Dicke model of 2 qubits with a diamagnetic term

N = 2 qubits with Pauli matrices X, Y, Z couple to an untruncated mode through q = a + a† and y = ΣXᵢ/√N. In units of a's quantum,
H = a†a + ΣZᵢ + 0.25q² + qy.
Enclose the ground energy E over all spin sectors, and ⟨q²⟩.

Bounds and percentage ranges are rounded outwards (lower ends down, upper ends up), and product states' energies are rounded up. Gaps and percentage errors come from the printed numbers.

With |A|² = A†A, a†a = |a − a†|²/4 + q²/4 − 1/2, so the commuting coordinates x = (q, y) have the potential xᵀKx/4, with K = [2, 2; 2, 0]. The qubits' splitting is Δ = 2. If their total spin were an oscillator (Holstein–Primakoff), the squared frequencies would be the eigenvalues of diag(1, 2)(K + diag(0, 2)), so z² − 6z = 0 and z ≈ 0, 6.00. The unrounded roots estimate E as (Σ√z − 3)/2 − 2 ≈ −2.275. A product state with ⟨X⟩ = 0, and each mode in its best Gaussian state, gives E ≤ −1.792. Ritz's method on 243 permutation-symmetric states about it gives E ≤ −2.053, a gain of C ≈ 0.261.

From below, subtract |A|²/4 for one operator A on each mode and each qubit, as if the ground state were a Gaussian in x.
For a: A = (a − a†) + 1.14q + 0.71y. Its commutator leaves (1.14 − 1)/2 = 0.07.
For a qubit: A = −icY + 1.6(X − y/√2) + (0.83q + 1.43y)/√2. Its own X has the weight 1.6 + (1.43 − 1.6)/2 = 1.515, so c = 2/1.515 ≈ 1.3201 makes the commutator supply Z. In the sum over the group, Σ(X − y/√N)² = N − y² and its cross terms cancel, so the group costs 2(c² + 1.6²)/4 ≤ 2.152.
Let W's rows be the linear forms in x that end each A. What is left of K is
K + diag(0, 1.6²) − WᵀW = [0.0115, 0.0037; 0.0037, 0.011].
That is positive semidefinite, with the nonzero pivots 0.012, 0.0098, so E ≥ 0.07 − 2.152 = −2.082.

With more digits, and with parts of W left out:
restriction | lower bound | gap/C | time
no x in the mode's A (adiabatic) | −2.501 | 1.7 | 10 ms
W diagonal | −2.900 | 3.2 | 10 ms
no q in the qubits' A | −2.355 | 1.2 | 10 ms
no y in the mode's A | −2.230 | 0.68 | 10 ms
no restriction | −2.076 | 0.088 | 10 ms
The oscillator estimate is too low by 76% to 86% of C.

Re-optimized squares give H + 0.05q² ≥ −2.012 and H − 0.05q² ≥ −2.151. Subtracting E ≤ −2.053 and dividing shows 0.82 ≤ ⟨q²⟩ ≤ 1.96 in the ground state, where a's vacuum has 1.

With one thing changed, and C taken afresh in each row:
change | product state's ⟨X⟩ | its energy | oscillator estimate | E | gap/C
mode–qubit couplings × 0.25 | 0 | −1.792893 | −1.806097 | [−1.806031, −1.806000] | 0.0024
× 0.5 | 0 | −1.79289 | −1.84932 | [−1.84800, −1.84739] | 0.011
× 0.75 | 0 | −1.7928 | −1.9394 | [−1.9287, −1.9243] | 0.033
× 1.5 | 0.896 | −2.487 | unstable | [−2.827, −2.647] | 1.1
× 2 | 0.968 | −4.042 | unstable | [−4.314, −4.073] | 7.8
each N × 4 | 0 | −7.792 | −8.275 | [−8.140, −8.115] | 0.077
each N × 20 | 0 | −39.792 | −40.275 | [−40.193, −40.172] | 0.055